Temple and Schur bounds for Cr₄Ni as a four-armed star

Site 1 is Ni²⁺ (s = 1); sites 2, 3, 4, 5 are Cr³⁺ (s = 3/2). H = Σ J Sᵢ·Sⱼ over 4 bonds (model values, cm⁻¹):
J = 8 on 1–2, 1–5
J = 7 on 1–3
J = 6 on 1–4
Bound E(S), the lowest energy of total spin S, and find the ground state's spin.

Bounds are rounded outwards (lower ones down, upper ones up), and the squared elements w and the terms of Schur's sum are rounded up. Errors and differences come from the printed numbers.

With S(…) summing spins, H is H₀ = 7 S₁·S(2,3,4,5) plus V = S₁·S₂ − S₁·S₄ + S₁·S₅. If S(2,5), S(2,4,5) and S(2,3,4,5) have spins a, b and c, H₀ has Kambe's levels ε = −3.5 c(c+1) + 3.5 S(S+1) − 7. Piece by piece,
  S₁·S(2,5) ≥ −1×(3 + 1) = −4
  −S₁·S₄ ≥ −1×(3/2) = −1.5
So V ≥ −4 − 1.5 = −5.5.

By Weyl, a sector's nth level is at least its nth ε − 5.5; ρ is this bound for n = 2. Its first Kambe state has ⟨H⟩ = η ≥ E, where each bond of V adds J × projection factors × the dot product of the groups it joins. V's squared elements w to other states follow from 6j symbols, and only nonzero ones are listed. Temple gives E ≥ η − Σw/(ρ − η) if η < ρ. The Schur complement gives E ≥ L if L < ρ and Σ w/(ε − 5.5 − L) ≤ η − L.

S = 5, 10 multiplets: (a, b, c) = (3, 9/2, 6) at ε = −49, (2, 7/2, 5) at −7, (3, 7/2, 5) at −7, (3, 9/2, 5) at −7, …
  η = −49 + 1×(1/4)×(−7) − 1×(1/4)×(−7) + 1×(1/4)×(−7) = −50.75, and ρ = −12.5.
  To (3, 7/2, 5) at −7: w = (1 + 2×1 + 1)²×65/264 < 3.94
  To (3, 9/2, 5) at −7: w = (1 − 1 + 1)²×65/528 < 0.1232
  Temple: E ≥ −50.75 − 4.0632/38.25 ≥ −50.8563.
  Schur: L = −50.856 works, as 3.94/38.356 + 0.1232/38.356 ≤ 0.10273 + 0.00322 = 0.10595 ≤ 0.106.

S = 4, 19 multiplets: (a, b, c) = (2, 7/2, 5) at ε = −42, (3, 7/2, 5) at −42, (3, 9/2, 5) at −42, (1, 5/2, 4) at −7, …
  η = −42 + 1×(1/5)×(−6) − 1×(3/10)×(−6) + 1×(1/5)×(−6) = −42.6. The lowest ε is degenerate, so Weyl's E ≥ −47.5 stands.

Diagonalization certifies −50.843590 ≤ E(5) ≤ −50.843589. Errors from that upper end, relative to η − E ≈ −50.75 + 50.843589 = 0.093589, with Schur and Ritz keeping the lowest Kambe states exactly:
  Weyl: ≥ −54.5 (3907%)
  Temple: ≥ −50.8563 (14%)
  1 state: ≥ −50.856 (13%), ≤ −50.75 (100%)
  4 states: ≥ −50.843612 (0.025%), ≤ −50.84336 (0.24%)

For other spins Weyl gives E(3) ≥ −40.5 from (1, 5/2, 4), E(2) ≥ −33.5 from (0, 3/2, 3), E(1) ≥ −26.5 from (1, 1/2, 2), and no less for the rest. So S = 5 is lowest, by between −47.5 + 50.843589 = 3.343589 and −42.6 + 50.84359 = 8.24359 cm⁻¹.